The equation of state of the Hubbard model on the decorated triangular lattice

Spin-½ electrons move on an infinite two-dimensional lattice with sites A, B, C and D in each cell. Each cell's bonds, with the far end's cell offset in brackets, are A–B, A–C, A–D, B–A(1,0), C–A(0,1), D–A(1,1). Coordination numbers are 6 for A, and 2 for B, C and D.

  H = −Σ_bonds t T_ij + Σ_sites U d_i,

with T_ij = Σ_σ (c†_iσ c_jσ + h.c.), n_i = n_i↑ + n_i↓ and d_i = n_i↑ n_i↓. Here t = 1 and U = 2. Let e(n) be the ground-state energy per site at n electrons per site. What do bounds on it prove about the chemical potential, the charge gap at n = 1/2 and phase separation?

Bounds are rounded outwards (lower ones down, upper ones up), and the lines' intercepts down. Percentages come from the printed numbers.

Lower bounds come from Anderson's argument. In a symmetry-averaged state equivalent terms have equal means, so one cell of H − μ Σ n_i has the same mean as any cluster operator h with the same total coefficient for each type of term. That mean is at least the lowest level of h over all particle numbers. The equivalent sites are B ~ C ~ D. The coefficients are optimized on the sites A00 B00 D00 A10, and then on A00 D00 B01 C10 A11 B11 C11 D11, there with T_ij and S_i·S_j allowed on further pairs (S_i the spin at i), in 20 s a point. Sites are named by position, so B10 is site B of cell (1,0). Upper bounds are from mean-field states or strips in matrix-product states of bond dimension up to 64. The gap between the two is given relative to the energy that the upper bound gains over uncorrelated sites, filled at random so as to minimize just the on-site terms.

At n = 1/2, with sites numbered from 1 as listed, the coefficients on four sites, at μ = −1.35, round to
  h = −2.52 T_12 − 1.39 T_13 − 2.09 T_24 + 1.53 d_1 + 0.47 d_4 + 5 d_2 + d_3 + 1.06 n_1 + 0.29 n_4 + 3.48 n_2 + 0.57 n_3.
With 0, 1, 2, … electrons the lowest levels are about 0.00, −1.78, −3.135, −3.135, −2.88, −0.63, 1.99, 8.94, 18.80. The proved minimum gives e ≥ [−3.1353 − 1.35 × 2]/4 ≥ −1.459.

The table's other lower bounds, including all those on 8 sites, come from separate certificates that are not shown. Unless stated otherwise, what follows uses the better lower bound in each row. Each certificate holds at every density, as a line of slope μ below e(n).
n | lower bound, 4 sites | lower bound, 8 sites | upper bound | uncorrelated sites | gap | the better bound's line
1/4 | −0.842 | −0.833 | −0.660 | 0 | 26% | −0.203 − 2.523n
1/2 | −1.459 | −1.096 | −1.043 | 0 | 5.1% | −1.111 + 0.029n
3/4 | −1.687 | −1.060 | −0.970 | 0 | 9.3% | −1.19 + 0.173n
1 | −1.669 | −0.942 | −0.884 | 0 | 6.6% | −1.942 + n
5/4 | −1.187 | −0.560 | −0.470 | 0.500 | 9.3% | −2.844 + 1.827n
Exactly, e(0) = 0 and e(2) = 2.

Since e is convex, its slopes on either side of n lie between those of any chords to a lower and a higher density. The best chords give:
  n = 1/4: μ ≥ (−0.833 − 0)/0.25 ≥ −3.34 and μ ≤ (−1.043 + 0.833)/0.25 ≤ −0.84
  n = 1/2: μ ≥ (−1.096 + 0.660)/0.25 ≥ −1.75 and μ ≤ (−0.884 + 1.096)/0.5 ≤ 0.43
  n = 3/4: μ ≥ (−1.060 + 1.043)/0.25 ≥ −0.07 and μ ≤ (−0.884 + 1.060)/0.25 ≤ 0.71
  n = 1: μ ≥ (−0.942 + 1.043)/0.5 ≥ 0.20 and μ ≤ (−0.470 + 0.942)/0.25 ≤ 1.89
  n = 5/4: μ ≥ (−0.560 + 0.884)/0.25 ≥ 1.29 and μ ≤ (2 + 0.560)/0.75 ≤ 3.42
The charge gap at n = 1/2, the jump of the slope, is at most 0.43 + 1.75 = 2.18. Chords cannot show that it is positive.

If two densities coexist, e is linear between them. That rules out these pairs, and any that enclose them:
  0 and 1/2: mixed with weights 1/2 and 1/2, they have energy at least −0.548, but e(1/4) ≤ −0.660;
  1/4 and 3/4: mixed with weights 1/2 and 1/2, they have energy at least −0.947, but e(1/2) ≤ −1.043;
  3/4 and 5/4: mixed with weights 1/2 and 1/2, they have energy at least −0.810, but e(1) ≤ −0.884;
  1 and 2: mixed with weights 3/4 and 1/4, they have energy at least −0.207, but e(5/4) ≤ −0.470.

At a given μ the density minimizes e − μn. A line a + sn and a trial value Φ of e − μn then require a + (s − μ)n ≤ Φ.
  At μ = −1.5 the state with n = 1/2 reaches −0.293, so n ≥ (−0.293 + 0.203)/(−2.523 + 1.5) ≥ 0.08 and n ≤ (−0.293 + 1.111)/(0.029 + 1.5) ≤ 0.54.
  At μ = −1 the state with n = 1/2 reaches −0.543, so n ≥ (−0.543 + 0.203)/(−2.523 + 1) ≥ 0.22 and n ≤ (−0.543 + 1.190)/(0.173 + 1) ≤ 0.56.
  At μ = 0 the state with n = 1/2 reaches −1.043, so n ≥ (−1.043 + 0.203)/(−2.523) ≥ 0.33 and n ≤ (−1.043 + 1.190)/0.173 ≤ 0.85.
  At μ = 1 the state with n = 1 reaches −1.884, so n ≥ (−1.884 + 1.190)/(0.173 − 1) ≥ 0.83 and n ≤ (−1.884 + 2.844)/(1.827 − 1) ≤ 1.17.